Raising a lower bound with dressed operators: 8 electrons in 6 orbitals of thioketene

Thioketene (C₂H₂S, SMILES C=C=S, with its heavy atoms numbered from the left). It lies in the yz plane. Bond lengths in Å: C1–C2 1.29; C2–S 1.56. We keep 8 electrons in 6 delocalized RHF/6-31G orbitals, named by their main parts, and freeze the other 22. Filled in the mean field: 1 = s(S), 2 = πx(C1–C2) + px(S), 3 = πy(C2–S), 4 = πx(C1–C2) − px(S). Empty: 5 = πy*(C2–S), 6 = πx*(C1–C2).

Let a_p and b_p remove an up and a down electron from orbital p, and E_pq = a_p†a_q + b_p†b_q. Then H = Σ h_pq E_pq + ½ Σ (pq|rs) (E_pq E_rs − δ_qr E_ps) is defined by these rounded integrals, with h_pq = h_qp and (pq|rs) = (qp|rs) = (rs|pq). Any others are set to zero. That can drop small repulsion integrals, apart from their mean field, which we add to h. With that and the rounding, this H is only a model of the active space. Energies are in millihartree.
h11 = −3225, h22 = −2699, h33 = −2859, h44 = −2482, h55 = −2537, h66 = −2148, h24 = 291, h26 = 183, h35 = 97, h46 = 304
(11|11) = 561, (11|22) = 302, (11|33) = 394, (11|44) = 344, (11|55) = 329, (11|66) = 241, (22|22) = 386, (22|33) = 338, (22|44) = 333, (22|55) = 387, (22|66) = 399, (33|33) = 409, (33|44) = 316, (33|55) = 396, (33|66) = 310, (44|44) = 340, (44|55) = 321, (44|66) = 336, (55|55) = 482, (55|66) = 403, (66|66) = 475
(12|12) = 28, (13|13) = 58, (14|14) = 56, (15|15) = 38, (16|16) = 13, (23|23) = 12, (24|24) = 105, (25|25) = 12, (26|26) = 92, (34|34) = 11, (35|35) = 111, (36|36) = 6, (45|45) = 7, (46|46) = 83, (56|56) = 15
(11|24) = −121, (11|26) = 11, (11|35) = −104, (11|46) = −91, (22|24) = 20, (22|26) = −57, (22|35) = 48, (22|46) = −18, (33|24) = −50, (33|26) = −42, (33|35) = −16, (33|46) = −59, (44|24) = −13, (44|26) = 10, (44|35) = −8, (44|46) = −6, (55|24) = 15, (55|26) = −83, (55|35) = 77, (55|46) = −39, (66|24) = 85, (66|26) = −50, (66|35) = 88, (66|46) = 36
(12|14) = −39, (12|16) = 18, (13|15) = −45, (14|16) = −26, (23|25) = 3, (23|34) = −7, (23|36) = −2, (23|45) = 8, (23|56) = −10, (24|26) = −9, (24|35) = 70, (24|46) = 70, (25|34) = 7, (25|36) = −8, (25|56) = −8, (26|35) = −52, (26|46) = 47, (34|36) = −5, (34|45) = −6, (34|56) = 2, (35|46) = 23, (36|56) = 6, (45|56) = −6

E₀ is the lowest energy of this finite-basis H for 8 electrons with total spin 0. ⟨H⟩ is linear in the moments γ_pq = ⟨E_pq⟩ and Γ(pq|rs) = ⟨E_pq E_rs⟩ − δ_qr γ_ps, the spin-free one- and two-electron reduced density matrices (RDMs). As H is real, we can take the state to be real, with γ_pq = γ_qp and Γ(pq|rs) = Γ(rs|pq) = Γ(qp|sr). Minimizing ⟨H⟩ over all values of the moments that meet a chosen set of necessary conditions is a semidefinite program, and gives a lower bound (the variational 2-RDM method, or bootstrap).

Our operators are the excitations E_pq, the triplet excitations M_pq = √6 b_p†a_q, the singlet pairs S_pq = b_q a_p + b_p a_q, the triplet pairs T_pq = √6 a_q a_p, the hole pairs S† and T†, and c_p = √2 a_p and c†. The square roots only clear fractions. Averaging a state over all directions of its spin leaves γ and Γ unchanged, so we always do so, for trial states too. Then γ and Γ determine the averages of our operators' products, through ⟨a_p†a_q⟩ = γ_pq/2, ⟨a_p†b_r†b_s a_q⟩ = [2Γ(pq|rs) + Γ(ps|rq)]/6 and ⟨a_p†a_r†a_s a_q⟩ = [Γ(pq|rs) − Γ(ps|rq)]/6, and the same with a and b exchanged.

The N-representability conditions that we impose are:
- Sum rules, two for the number of electrons and one for the total spin: Σ γ_pp = 8, Σ_r Γ(pq|rr) = 7γ_pq and Σ_r Γ(pr|rq) = −2γ_pq.
- The square O†O has ⟨O†O⟩ ≥ 0 for every real combination O of the operators in a chosen basis, so that their moment matrix ⟨A†B⟩ is positive semidefinite. It has a block for each type of operator, and the constant 1 counts as type E. Complete blocks give the P (S, T), Q (S†, T†) and G (E, M) conditions.

For a cubic operator O, the three-body terms cancel in the anticommutator {O†, O} = O†O + OO†, which we take as its square. So ⟨{O†, O}⟩ ≥ 0 is one more condition on the same moments (Erdahl). Cubic operators in the basis get blocks of their own, with entries ⟨{A†, B}⟩. The blocks Ec and Ma hold the products E_pq c_r (spin 1/2) and M_pq a_r (spin 3/2), and if complete they give the T2 condition. Sc and Ta hold S_pq c_r (spin 1/2) and T_pq a_r (spin 3/2), and give T1. Not all are independent, as S_pq c_r + S_qr c_p + S_rp c_q = 0.

This H is small enough to diagonalize, so we do that first. To make a trial state, we take the main kets of the exact lowest state, and optimize and round their amplitudes. This trial state, which we don't normalize, gives an upper bound. In its kets, pq creates the singlet pair a_p†b_q† + a_q†b_p†, and pp creates a_p†b_p†.
ψ = 1000|11 22 33 44⟩ − 147|11 22 44 55⟩ − 125|11 22 33 66⟩ − 92|11 33 44 66⟩ + 79|11 24 33 66⟩ + 35|11 22 35 44⟩ + 34|11 26 35 44⟩ − 30|11 22 35 46⟩ − 21|22 33 44 55⟩ + 19|11 44 55 66⟩ − 16|11 23 44 56⟩ + 14|11 22 46 55⟩ − 14|11 24 55 66⟩ − 14|11 26 44 55⟩ − 14|11 33 44 55⟩ + 12|11 22 55 66⟩ + 10|11 22 35 66⟩ + 10|11 24 35 66⟩ − 7|11 22 34 56⟩ − 7|11 35 44 66⟩ − 6|11 26 33 44⟩ − 5|22 33 44 66⟩ − 4|11 22 44 66⟩ + 2|11 25 34 66⟩ + 2|11 26 33 55⟩ + 2|22 33 55 66⟩ − 2|24 33 55 66⟩ − 2|26 33 44 55⟩ + 2|33 44 55 66⟩ + |22 33 46 55⟩
Its energy is U ≈ −13320.349, and its correlation energy, counted from its first ket, is 54. The orbitals hold 2.00, 1.96, 1.94, 1.95, 0.06 and 0.08 electrons, each rounded separately. By the gap we mean U minus the lower bound, and by a gain or loss a rise or fall of the lower bound. We also use E₀ to judge our progress and decide when to stop.

We start with every linear and quadratic operator in the basis. The bound is then −13321.604.

The solver's cost grows with the size of the moment matrix, so here we add dressed operators: fixed combinations of up to 8 terms, each of which takes only one row. To find candidates, we take the matrix that each cubic block would have if it were complete, as 1 − θ times its value at the minimizer plus θ times its value in ψ. We search it for small submatrices with a negative eigenvalue, and round the lowest eigenvectors of the most promising. There are three ways to use each: imposing only its own square, adding it to the basis as one operator, so that it can mix with the others in its block, and adding each of its terms separately. Each way includes the one before. At each step we try each candidate as one operator, and keep the one that gains most. Afterwards we compare the three ways for the winner and a random sample of the others. Choices are made before rounding, and ties or very near ties are broken arbitrarily. Gains, losses and computed bounds follow from the rounded gaps, so a very small gain or loss shows as zero. Moments, matrix entries, weights and other diagnostics are each rounded from unrounded values, so they can disagree in the last digits, or show as zero when small. Numbers are computed in floating point unless they are called proved. Proved bounds are rounded outwards, and the windows between them come from the printed numbers, as do percentages. By the minimizer we mean the optimal moments, taken near their analytic centre if they aren't unique.

The dual solution is a certificate: it writes ⟨H⟩ as the bound plus nonnegative terms, such as weighted squares. A term's slack is its value in ψ, so the slacks add up to the gap and show where the bound, or ψ, falls short. In a tight certificate, an operator's square can therefore have a large weight only if the operator nearly annihilates ψ. A certificate's split into squares isn't unique, so squares that we quote in different places can come from different splits. If a square averages to −v at the minimizer, forcing it up to zero should raise the bound by about kv²/2, where k is its stiffness. A new operator often gains more than that, since it allows other squares too. One extra solve gives the stiffness of every square: 1/k = gᵀ(∇²Φ)⁻¹g, where g is the gradient of that average with respect to the independent moments, and Φ = −μ Σ log det is the interior-point solver's barrier, summed over the blocks and scalar inequalities, at the central path's point with μ = gap/200.

Step 1. The gap is 1.255. We try 13 candidates, and show 5.
The minimizer has Γ(55|55) = 0.050 (0.045 in ψ) and Γ(23|56) = 0.039 (0.028 in ψ; coefficient −20 in ⟨H⟩, counting every term with this moment). For A = M53a5 and B = M62a5,
⟨{A†, A}⟩ = 3γ55 − Γ(33|55) − 2Γ(35|53) − 3Γ(55|55) = 0.0025
⟨{A†, B}⟩ = −2Γ(23|56) − Γ(26|53) = −0.043, ⟨{B†, B}⟩ = 3γ66 + Γ(22|55) − 2Γ(22|66) − Γ(25|52) − Γ(26|62) − 2Γ(55|66) − Γ(56|65) = 0.23
So O = A + 0.2B has ⟨{O†, O}⟩ = −0.0055, against 0.0024 in ψ.
θ | O | ⟨{O†, O}⟩ | in ψ | k | kv²/2 | gain from its square | as one operator | as separate terms
0 | E65c3 − 0.8 E63c5 − 0.5 E23c3 | −0.013 | 0.0090 | 860 | 0.073 | 0.066 | 0.066 | 0.067
0.7 | M54a6 + 0.8 M52a6 + 0.8 M65a6 + 0.7 M42a5 + 0.5 M24a5 + 0.4 M32a4 | −0.046 | 0.0084 | 120 | 0.13 | 0.077 | 0.077 | 0.079
0 | M22a6 + 0.8 M42a6 + 0.3 M32a5 − 0.18 M62a4 | −0.013 | 0.0060 | 1400 | 0.12 | 0.154 | 0.154 | 0.192
0 | M53a5 + 0.2 M62a5 | −0.0055 | 0.0024 | 1900 | 0.029 | 0.025 | 0.025 | 0.025
0.7 | S55c3 − 0.6 S46c3 − 0.5 S26c3 − 0.2 S22c5 + 0.1 S44c5 + 0.02 S11c3 + 0.02 S22c3 | −0.026 | 0.0027 | 380 | 0.13 | 0.075 | 0.075 | 0.081
We keep M22a6 + 0.8 M42a6 + 0.3 M32a5 − 0.18 M62a4. To see why M42a6 and M62a4 go together, note that M42a6|11 22 33 66⟩ = −M62a4|11 22 33 44⟩. These kets have amplitudes −125 and 1000 in ψ, so they cancel in M42a6 − 0.12 M62a4. Its square averages to 0.0054 in ψ, against 0.092 for M42a6 alone.

Step 2. The gap is 1.101. We try 14 candidates, and show 5.
θ | O | ⟨{O†, O}⟩ | in ψ | k | kv²/2 | gain from its square | as one operator | as separate terms
0 | E36c2 − 0.7 E34c6 − 0.3 E32c6 + 0.1 E34c2 − 0.08 E54c2 | −0.0031 | 0.0050 | 4500 | 0.022 | 0.020 | 0.020 | 0.036
0.7 | M54a6 + 0.8 M52a6 + 0.8 M65a6 + 0.7 M32a6 + 0.6 M42a5 + 0.5 M24a5 + 0.5 M32a4 | −0.032 | 0.0058 | 120 | 0.061 | 0.057 | 0.057 | 0.075
0 | M63a5 + 0.8 M23a5 − 0.6 M32a3 − 0.4 M52a5 + 0.1 M53a6 | −0.0066 | 0.0045 | 1100 | 0.024 | 0.025 | 0.041 | 0.154
0.7 | S55c3 − 0.6 S46c3 − 0.5 S26c3 − 0.1 S22c5 − 0.1 S24c5 + 0.1 S44c5 + 0.02 S11c3 + 0.02 S22c3 | −0.017 | 0.0021 | 420 | 0.061 | 0.048 | 0.048 | 0.052
0.7 | S55c3 − 0.3 S26c3 − 0.3 S46c3 − 0.06 S22c5 + 0.02 S11c3 + 0.02 S22c3 | −0.0083 | 0.0018 | 1800 | 0.062 | 0.047 | 0.047 | 0.048
We keep M54a6 + 0.8 M52a6 + 0.8 M65a6 + 0.7 M32a6 + 0.6 M42a5 + 0.5 M24a5 + 0.5 M32a4. Since M24a5 puts an electron into the nearly full πx(C1–C2) + px(S), and its adjoint puts an electron into the nearly full πx(C1–C2) − px(S), both nearly annihilate ψ, and its square averages to only 0.11 there.

Step 3. The gap is 1.044. We try 14 candidates, and show 4.
Terms with most slack, taking at most one from each block: the square of E35 − 0.68 E26 + 0.34 E66 − 0.66 + … with weight 160 has 0.24; the square of T35† − 0.09 T26† − 0.06 T24† + … with weight 89 has 0.14; the square of M22a6 + 0.8 M42a6 + 0.3 M32a5 − 0.18 M62a4 with weight 20 has 0.12.
The minimizer has Γ(34|65) = 0.006 (0.001 in ψ; coefficient 4 in ⟨H⟩) and Γ(24|24) = 0.0241 (0.0216 in ψ; coefficient 105 in ⟨H⟩). For A = M33a5, B = M42a5, C = M24a5 and D = M43a6,
⟨{A†, A}⟩ = 3γ33 − 3Γ(33|33) − Γ(33|55) − 2Γ(35|53) = 0.0042
⟨{A†, B}⟩ = −2Γ(23|34) − Γ(24|33) = 0.0008, ⟨{B†, B}⟩ = 3γ44 − 2Γ(22|44) + Γ(22|55) − Γ(24|42) − Γ(25|52) − 2Γ(44|55) − Γ(45|54) = 0.074
⟨{A†, C}⟩ = −2Γ(23|34) − Γ(24|33) = 0.0008, ⟨{B†, C}⟩ = −3Γ(24|24) = −0.0723, ⟨{C†, C}⟩ = 3γ22 − 2Γ(22|44) − 2Γ(22|55) − Γ(24|42) − Γ(25|52) + Γ(44|55) − Γ(45|54) = 0.112
⟨{A†, D}⟩ = −2Γ(34|65) − Γ(35|64) = −0.0268, ⟨{B†, D}⟩ = Γ(23|56) − Γ(26|53) = 0.068, ⟨{C†, D}⟩ = 0, ⟨{D†, D}⟩ = 3γ44 − 2Γ(33|44) + Γ(33|66) − Γ(34|43) − Γ(36|63) − 2Γ(44|66) − Γ(46|64) = 0.275
So O = A − 0.5B − 0.35C + 0.2D has ⟨{O†, O}⟩ = −0.0036, against 0.0024 in ψ.
θ | O | ⟨{O†, O}⟩ | in ψ | k | kv²/2 | gain from its square | as one operator | as separate terms
0 | E36c2 − 0.8 E34c6 − 0.6 E32c6 + 0.2 E34c2 + 0.1 E23c6 + 0.1 E26c3 − 0.08 E54c2 − 0.03 E52c2 | −0.0064 | 0.0038 | 3700 | 0.076 | 0.078 | 0.078 | 0.102
0.7 | M23a5 + 0.8 M44a6 + 0.6 M22a6 + 0.6 M24a6 + 0.6 M42a6 − 0.3 M64a6 + 0.2 M32a5 − 0.02 M53a4 | −0.012 | 0.0004 | 850 | 0.061 | 0.066 | 0.108 | 0.175
0 | M33a5 − 0.5 M42a5 − 0.35 M24a5 + 0.2 M43a6 | −0.0036 | 0.0024 | 2900 | 0.019 | 0.023 | 0.024 | 0.030
0.7 | S55c3 − 0.3 S25c6 + 0.1 S46c5 − 0.03 S66c3 + 0.02 S11c3 + 0.01 S22c3 | −0.0046 | 0.00052 | 1700 | 0.018 | 0.014 | 0.014 | 0.027
We keep M23a5 + 0.8 M44a6 + 0.6 M22a6 + 0.6 M24a6 + 0.6 M42a6 − 0.3 M64a6 + 0.2 M32a5 − 0.02 M53a4. Since M42a6 puts an electron into the nearly full πx(C1–C2) − px(S), and its adjoint puts an electron into the nearly full πx(C1–C2) + px(S), both nearly annihilate ψ, and its square averages to only 0.092 there.

Step 4. The gap is 0.936. We try 10 candidates, and show 5.
Slack in each block or other part of the certificate, leaving out any that rounds to zero: E 0.42, M 0.06, S 0.04, S† 0.13, T† 0.22, Ma 0.07.
The minimizer has γ55 = 0.061 (0.058 in ψ). For A = S55c3, B = S11c3 and C = S22c3,
⟨{A†, A}⟩ = 8 − 4γ33 − 8γ55 + 4Γ(33|55) + 4Γ(55|55) = 0.0014
⟨{A†, B}⟩ = 4Γ(15|15) = −0.16, ⟨{B†, B}⟩ = 8 − 8γ11 − 4γ33 + 4Γ(11|11) + 4Γ(11|33) = 7.76
⟨{A†, C}⟩ = 4Γ(25|25) = −0.10, ⟨{B†, C}⟩ = 4Γ(12|12) = 0.01, ⟨{C†, C}⟩ = 8 − 8γ22 − 4γ33 + 4Γ(22|22) + 4Γ(22|33) = 7.58
So O = A + 0.02B + 0.01C has ⟨{O†, O}⟩ = −0.0031, against 0.00042 in ψ.
θ | O | ⟨{O†, O}⟩ | in ψ | k | kv²/2 | gain from its square | as one operator | as separate terms
0 | M54a6 + 0.8 M52a6 + 0.4 M32a4 − 0.2 M44a5 | −0.0064 | 0.0055 | 1100 | 0.023 | 0.024 | 0.024 | 0.030
0.7 | M54a6 + 0.8 M52a6 − 0.8 M65a6 − 0.6 M42a5 − 0.4 M24a5 + 0.4 M32a4 + 0.1 M23a6 + 0.1 M64a5 | −0.017 | 0.0048 | 200 | 0.029 | 0.036 | 0.037 | 0.054
0.7 | M65a6 + 0.6 M42a5 + 0.4 M24a5 − 0.2 M23a6 + 0.14 M22a3 − 0.04 M64a5 + 0.02 M63a4 | −0.0041 | 0.0010 | 4500 | 0.038 | 0.047 | 0.049 | 0.080
0 | S55c3 + 0.3 S46c3 + 0.2 S26c3 − 0.1 S45c2 + 0.02 S11c3 + 0.01 S22c3 | −0.0055 | 0.0027 | 1300 | 0.020 | 0.019 | 0.019 | 0.021
0 | S55c3 + 0.02 S11c3 + 0.01 S22c3 | −0.0031 | 0.00042 | 2200 | 0.011 | 0.012 | 0.012 | 0.012
We keep M65a6 + 0.6 M42a5 + 0.4 M24a5 − 0.2 M23a6 + 0.14 M22a3 − 0.04 M64a5 + 0.02 M63a4.

Step 5. The gap is 0.887. We try 12 candidates, and show 5.
θ | O | ⟨{O†, O}⟩ | in ψ | k | kv²/2 | gain from its square | as one operator | as separate terms
0 | M53a5 + 0.6 M22a3 − 0.4 M23a4 − 0.4 M33a5 + 0.4 M44a5 + 0.2 M24a5 | −0.0067 | 0.0032 | 670 | 0.015 | 0.015 | 0.018 | 0.061
0.7 | M53a5 − 0.5 M33a5 + 0.2 M22a3 − 0.2 M23a4 + 0.1 M44a5 + 0.08 M62a5 − 0.05 M23a6 − 0.01 M25a6 | −0.0048 | 0.00054 | 1800 | 0.021 | 0.018 | 0.025 | 0.079
0.7 | M53a5 + 0.2 M22a3 − 0.2 M33a5 − 0.14 M23a4 + 0.08 M62a5 − 0.01 M25a6 | −0.0033 | 0.00040 | 2100 | 0.011 | 0.011 | 0.020 | 0.067
0 | S66c2 + 0.3 S46c2 + 0.12 S44c2 − 0.1 S24c6 − 0.1 S44c6 + 0.1 S66c4 − 0.06 S22c4 | −0.0038 | 0.0042 | 2000 | 0.014 | 0.020 | 0.020 | 0.036
0.7 | S66c2 + 0.5 S46c2 − 0.17 S22c6 + 0.13 S44c2 + 0.1 S35c6 − 0.08 S22c4 − 0.03 S55c4 + 0.005 S11c2 | −0.0059 | 0.0010 | 2000 | 0.035 | 0.048 | 0.048 | 0.054
We keep S66c2 + 0.5 S46c2 − 0.17 S22c6 + 0.13 S44c2 + 0.1 S35c6 − 0.08 S22c4 − 0.03 S55c4 + 0.005 S11c2. Note that S66c2|11 22 33 66⟩ = S44c2|11 22 33 44⟩. These kets have amplitudes −125 and 1000 in ψ, so they cancel in S66c2 + 0.12 S44c2. Its square averages to 0.055 in ψ, against 0.17 for S66c2 alone.

Step 6. The gap is 0.839. We try 10 candidates, and show 4.
The minimizer has Γ(55|55) = 0.049 (0.045 in ψ) and Γ(23|56) = 0.035 (0.028 in ψ; coefficient −20 in ⟨H⟩). For A = M53a5, B = M62a5 and C = M65a6,
⟨{A†, A}⟩ = 3γ55 − Γ(33|55) − 2Γ(35|53) − 3Γ(55|55) = 0.0039
⟨{A†, B}⟩ = −2Γ(23|56) − Γ(26|53) = −0.0369, ⟨{B†, B}⟩ = 3γ66 + Γ(22|55) − 2Γ(22|66) − Γ(25|52) − Γ(26|62) − 2Γ(55|66) − Γ(56|65) = 0.232
⟨{A†, C}⟩ = Γ(35|66) + 2Γ(36|65) = −0.001, ⟨{B†, C}⟩ = Γ(25|56) − Γ(26|55) + 3Γ(26|66) = −0.015, ⟨{C†, C}⟩ = 3γ66 − Γ(55|66) − 2Γ(56|65) − 3Γ(66|66) = 0.02
So O = A + 0.2B + 0.1C has ⟨{O†, O}⟩ = −0.0022, against 0.0021 in ψ.
θ | O | ⟨{O†, O}⟩ | in ψ | k | kv²/2 | gain from its square | as one operator | as separate terms
0.7 | M53a5 − 0.3 M33a5 + 0.2 M22a3 − 0.1 M42a3 + 0.07 M62a5 + 0.06 M64a5 − 0.04 M23a6 | −0.0047 | 0.00042 | 2800 | 0.031 | 0.028 | 0.033 | 0.082
0.7 | M53a5 + 0.1 M22a3 + 0.1 M62a5 + 0.04 M64a5 | −0.0030 | 0.00046 | 3300 | 0.015 | 0.015 | 0.020 | 0.028
0 | M53a5 + 0.2 M62a5 + 0.1 M65a6 | −0.0022 | 0.0021 | 3300 | 0.008 | 0.008 | 0.012 | 0.021
0 | S56c4 − 0.2 S25c6 − 0.1 S25c4 − 0.08 S23c4 | −0.0024 | 0.0044 | 2200 | 0.006 | 0.005 | 0.005 | 0.007
We keep M53a5 − 0.3 M33a5 + 0.2 M22a3 − 0.1 M42a3 + 0.07 M62a5 + 0.06 M64a5 − 0.04 M23a6.

Step 7. The gap is 0.806. We try 16 candidates, and show 5.
The minimizer has Γ(33|46) = 0.004 (−0.004 in ψ; coefficient −118 in ⟨H⟩) and Γ(44|55) = 0.116 (0.110 in ψ). For A = M43a5, B = M63a5, C = M54a5 and D = M55a6,
⟨{A†, A}⟩ = 3γ44 − 2Γ(33|44) + Γ(33|55) − Γ(34|43) − Γ(35|53) − 2Γ(44|55) − Γ(45|54) = −0.0007
⟨{A†, B}⟩ = 3γ46 − 2Γ(33|46) − Γ(34|63) − Γ(45|56) − 2Γ(46|55) = −0.0016, ⟨{B†, B}⟩ = 3γ66 + Γ(33|55) − 2Γ(33|66) − Γ(35|53) − Γ(36|63) − 2Γ(55|66) − Γ(56|65) = 0.003
⟨{A†, C}⟩ = −3Γ(34|54) = −0.0041, ⟨{B†, C}⟩ = −2Γ(34|56) − Γ(36|54) = 0.001, ⟨{C†, C}⟩ = 3γ55 − Γ(44|55) − 2Γ(45|54) − 3Γ(55|55) = 0.03
⟨{A†, D}⟩ = Γ(34|56) + 2Γ(36|54) = −0.0014, ⟨{B†, D}⟩ = 3Γ(36|56) = −0.006, ⟨{C†, D}⟩ = 2Γ(45|56) + Γ(46|55) = 0.004, ⟨{D†, D}⟩ = 3γ55 − 3Γ(55|55) − Γ(55|66) − 2Γ(56|65) = 0.03
So O = A + 0.4B + 0.1C + 0.1D has ⟨{O†, O}⟩ = −0.0023, against 0.0029 in ψ.
θ | O | ⟨{O†, O}⟩ | in ψ | k | kv²/2 | gain from its square | as one operator | as separate terms
0 | E43c5 − 0.9 E63c5 − 0.7 E45c3 + 0.6 E25c3 + 0.5 E65c3 − 0.3 E43c3 − 0.2 E65c5 + 0.05 E25c5 | −0.011 | 0.0057 | 330 | 0.020 | 0.020 | 0.020 | 0.026
0.7 | E43c5 − E45c3 + 0.9 E25c3 − 0.2 E63c5 − 0.2 E65c5 + 0.03 E25c5 + 0.02 E63c3 + 0.01 E52c3 | −0.0071 | 0.0013 | 630 | 0.016 | 0.015 | 0.015 | 0.025
0 | M43a5 + 0.4 M63a5 + 0.1 M54a5 + 0.1 M55a6 | −0.0023 | 0.0029 | 2600 | 0.007 | 0.006 | 0.007 | 0.022
0.7 | M33a5 + 0.5 M65a6 + 0.2 M43a6 + 0.2 M63a6 − 0.1 M42a5 + 0.02 M62a3 + 0.01 M25a6 | −0.0038 | 0.00031 | 3000 | 0.022 | 0.017 | 0.045 | 0.071
0.7 | S55c3 − 0.2 S33c5 + 0.1 S26c5 + 0.03 S11c5 + 0.02 S11c3 + 0.01 S22c3 | −0.0033 | 0.00017 | 3100 | 0.017 | 0.015 | 0.015 | 0.016
We keep M33a5 + 0.5 M65a6 + 0.2 M43a6 + 0.2 M63a6 − 0.1 M42a5 + 0.02 M62a3 + 0.01 M25a6.

Step 8. The gap is 0.761. We try 13 candidates, and show 5.
Terms with most slack: the square of E35 − 0.69 E26 + 0.46 E66 − 1.17 + … with weight 156 has 0.23; the square of T35† − 0.23 T26† − 0.09 T24† − 0.08 T46† with weight 46 has 0.06.
The minimizer has Γ(26|26) = −0.186 (−0.177 in ψ; coefficient 92 in ⟨H⟩) and Γ(44|66) = 0.0756 (0.0765 in ψ). For A = S66c4, B = S22c4, C = S35c4 and D = S44c2,
⟨{A†, A}⟩ = 8 − 4γ44 − 8γ66 + 4Γ(44|66) + 4Γ(66|66) = 0.1160
⟨{A†, B}⟩ = 4Γ(26|26) = −0.744, ⟨{B†, B}⟩ = 8 − 8γ22 − 4γ44 + 4Γ(22|22) + 4Γ(22|44) = 7.64
⟨{A†, C}⟩ = 4Γ(36|56) = −0.007, ⟨{B†, C}⟩ = 4Γ(23|25) = 0.00, ⟨{C†, C}⟩ = 4 − 2γ33 − 2γ44 − 2γ55 + Γ(33|44) + 2Γ(33|55) + 2Γ(35|53) + Γ(44|55) = 0.05
⟨{A†, D}⟩ = −4Γ(26|46) = 0.590, ⟨{B†, D}⟩ = 4γ24 − 4Γ(22|24) − 4Γ(24|44) = −0.02, ⟨{C†, D}⟩ = −2Γ(23|45) − 2Γ(25|43) = 0.00, ⟨{D†, D}⟩ = 8 − 4γ22 − 8γ44 + 4Γ(22|44) + 4Γ(44|44) = 7.65
So O = A + 0.1B + 0.1C − 0.08D has ⟨{O†, O}⟩ = −0.0024, against 0.0026 in ψ.
θ | O | ⟨{O†, O}⟩ | in ψ | k | kv²/2 | gain from its square | as one operator | as separate terms
0 | E63c5 − 0.9 E43c5 + 0.7 E45c3 − 0.6 E25c3 − 0.6 E65c3 + 0.3 E43c3 + 0.2 E65c5 − 0.05 E25c5 | −0.010 | 0.0062 | 270 | 0.014 | 0.015 | 0.015 | 0.020
0 | M63a6 + 0.7 M32a6 − 0.4 M53a5 − 0.4 M62a5 − 0.3 M34a6 + 0.1 M64a5 + 0.03 M25a6 − 0.03 M45a6 | −0.0055 | 0.0057 | 740 | 0.011 | 0.013 | 0.039 | 0.062
0.7 | M44a6 − 0.68 M22a6 + 0.3 M55a6 − 0.24 M64a6 + 0.13 M62a4 − 0.01 M35a6 | −0.0024 | 0.00040 | 4800 | 0.014 | 0.018 | 0.020 | 0.030
0 | M43a5 + 0.5 M63a5 + 0.1 M55a6 | −0.0014 | 0.0026 | 3100 | 0.003 | 0.004 | 0.006 | 0.015
0 | S66c4 + 0.1 S22c4 + 0.1 S35c4 − 0.08 S44c2 | −0.0024 | 0.0026 | 1600 | 0.005 | 0.008 | 0.013 | 0.017
We keep M63a6 + 0.7 M32a6 − 0.4 M53a5 − 0.4 M62a5 − 0.3 M34a6 + 0.1 M64a5 + 0.03 M25a6 − 0.03 M45a6.

Step 9. The gap is 0.722. We try 10 candidates, and show 6.
The minimizer has Γ(33|66) = 0.1506 (0.1477 in ψ). For A = M34a6, B = M32a4, C = M54a6 and D = M52a4,
⟨{A†, A}⟩ = 3γ33 − 2Γ(33|44) − 2Γ(33|66) − Γ(34|43) − Γ(36|63) + Γ(44|66) − Γ(46|64) = 0.01708
⟨{A†, B}⟩ = Γ(23|36) + Γ(24|46) + 2Γ(26|33) − Γ(26|44) = −0.0203, ⟨{B†, B}⟩ = 3γ33 − 2Γ(22|33) + Γ(22|44) − Γ(23|32) − Γ(24|42) − 2Γ(33|44) − Γ(34|43) = 0.146
⟨{A†, C}⟩ = 3γ35 − Γ(34|45) − 2Γ(35|44) − 2Γ(35|66) − Γ(36|65) = −0.0045, ⟨{B†, C}⟩ = Γ(23|56) + 2Γ(26|53) = −0.033, ⟨{C†, C}⟩ = 3γ55 − 2Γ(44|55) + Γ(44|66) − Γ(45|54) − Γ(46|64) − 2Γ(55|66) − Γ(56|65) = 0.087
⟨{A†, D}⟩ = Γ(25|36) + 2Γ(26|35) = 0.3021, ⟨{B†, D}⟩ = 3γ35 − 2Γ(22|35) − Γ(23|52) − Γ(34|45) − 2Γ(35|44) = −0.160, ⟨{C†, D}⟩ = Γ(24|46) + Γ(25|56) − Γ(26|44) + 2Γ(26|55) = 0.029, ⟨{D†, D}⟩ = 3γ55 + Γ(22|44) − 2Γ(22|55) − Γ(24|42) − Γ(25|52) − 2Γ(44|55) − Γ(45|54) = 5.60
So O = A + 0.1B + 0.1C − 0.05D has ⟨{O†, O}⟩ = −0.0011, against 0.0034 in ψ.
θ | O | ⟨{O†, O}⟩ | in ψ | k | kv²/2 | gain from its square | as one operator | as separate terms
0 | M34a6 + 0.3 M32a6 − 0.2 M33a5 + 0.1 M32a4 + 0.1 M54a6 − 0.06 M52a4 | −0.0014 | 0.0026 | 5400 | 0.005 | 0.006 | 0.009 | 0.028
0 | M34a6 + 0.1 M32a4 + 0.1 M54a6 − 0.05 M52a4 | −0.0011 | 0.0034 | 5400 | 0.003 | 0.004 | 0.014 | 0.021
0.7 | M24a6 + 0.62 M32a5 − 0.4 M34a5 − 0.35 M33a6 + 0.25 M32a3 + 0.106 M62a4 − 0.07 M53a4 − 0.065 M52a3 | −0.0021 | 0.00067 | 3900 | 0.009 | 0.009 | 0.013 | 0.025
0.7 | M11a5 + 0.5 M11a3 | −0.00025 | 0 | 160000 | 0.005 | 0.002 | 0.002 | 0.002
0.7 | S66c4 − 0.23 S44c6 + 0.2 S26c4 + 0.12 S22c6 + 0.09 S22c4 − 0.08 S44c2 + 0.005 S11c4 | −0.0042 | 0.00072 | 2300 | 0.020 | 0.022 | 0.022 | 0.030
0.7 | S66c4 − 0.2 S44c6 + 0.18 S26c4 + 0.1 S22c6 + 0.094 S22c4 − 0.08 S44c2 | −0.0041 | 0.00079 | 2400 | 0.020 | 0.022 | 0.022 | 0.028
We keep S66c4 − 0.2 S44c6 + 0.18 S26c4 + 0.1 S22c6 + 0.094 S22c4 − 0.08 S44c2. Note that S66c4|11 24 33 66⟩ = S44c2|11 22 33 44⟩. These kets have amplitudes 79 and 1000 in ψ, so they cancel in S66c4 − 0.079 S44c2. Its square averages to 0.068 in ψ, against 0.12 for S66c4 alone.

Step 10. The gap is 0.700. We try 8 candidates, and show 4.
θ | O | ⟨{O†, O}⟩ | in ψ | k | kv²/2 | gain from its square | as one operator | as separate terms
0 | M54a6 + M63a6 + 0.8 M52a6 + 0.4 M32a4 − 0.4 M62a5 − 0.4 M65a6 + 0.2 M64a5 − 0.03 M45a6 | −0.0032 | 0.0052 | 630 | 0.003 | 0.003 | 0.009 | 0.032
0.7 | M65a6 − 0.25 M23a6 + 0.2 M43a6 + 0.09 M62a5 − 0.08 M64a5 + 0.06 M22a5 + 0.027 M62a3 + 0.02 M63a4 | −0.0011 | 0.00021 | 20000 | 0.012 | 0.025 | 0.027 | 0.051
0 | S55c3 + 0.16 S46c3 + 0.1 S26c5 + 0.1 S46c5 − 0.06 S45c2 + 0.02 S11c3 + 0.01 S22c3 + 0.006 S66c5 | −0.0012 | 0.0015 | 4000 | 0.003 | 0.003 | 0.003 | 0.006
0 | S55c3 + 0.12 S46c3 + 0.08 S26c5 + 0.05 S46c5 + 0.02 S11c3 + 0.02 S22c3 | −0.00077 | 0.0017 | 4900 | 0.001 | 0.002 | 0.002 | 0.003
We keep M65a6 − 0.25 M23a6 + 0.2 M43a6 + 0.09 M62a5 − 0.08 M64a5 + 0.06 M22a5 + 0.027 M62a3 + 0.02 M63a4.

With 10 dressed operators, the bound is −13321.022 and the gap is 0.673. We stop here to keep the program small. The operators' squares alone would leave a gap of 0.787, and their separate terms (42 operators) would leave 0.521.
For comparison, a greedy search with up to 10 plain operators, which also adds many operators at once and prunes them, picks these, with the gap after each: M22a6, M23a5, M32a5, M42a6 and M62a4 → 0.967; M32a4, M52a6, M54a6 and M65a6 → 0.911; M32a6 → 0.894.

Completing every cubic block would leave a gap of 0.045.

The sum-of-squares certificate for the conditions that we chose, rounded to rational numbers and verified in exact arithmetic, proves E₀ ≥ −13321.023. These are some of its main squares:
weight | operator | slack
176 | E35 − 0.49 E26 + 0.41 E66 − 0.87 + … | 0.22
168 | M44 + 0.98 M55 + 0.97 M22 + 0.97 M33 + … | 0.01
161 | S24† + 0.37 S46† + 0.09 S66† + 0.08 S26† + … | 0.01
65 | S33† − 0.45 S35† + 0.14 S55† + 0.09 S22† + … | 0.02
51 | S44† + 0.71 S22† + 0.38 S26† + 0.24 S46† + … | 0.01
48 | E26 + 0.47 E46 − 0.41 E22 + 2.09 + … | 0.05
The sum M33 + M55 is √6 times the spin-lowering operator of πy(C2–S) and πy*(C2–S) together, whose spins largely cancel: its square averages to 0.0069 in ψ, against 0.039 for M55 alone.

With the trial state, we have proved −13321.023 ≤ E₀ ≤ −13320.348, a window of 0.675, or 1.3% of ψ's correlation energy. Our earlier diagonalization gave E₀ ≈ −13320.372, so the lower bound is off by 0.651 and the upper by 0.024.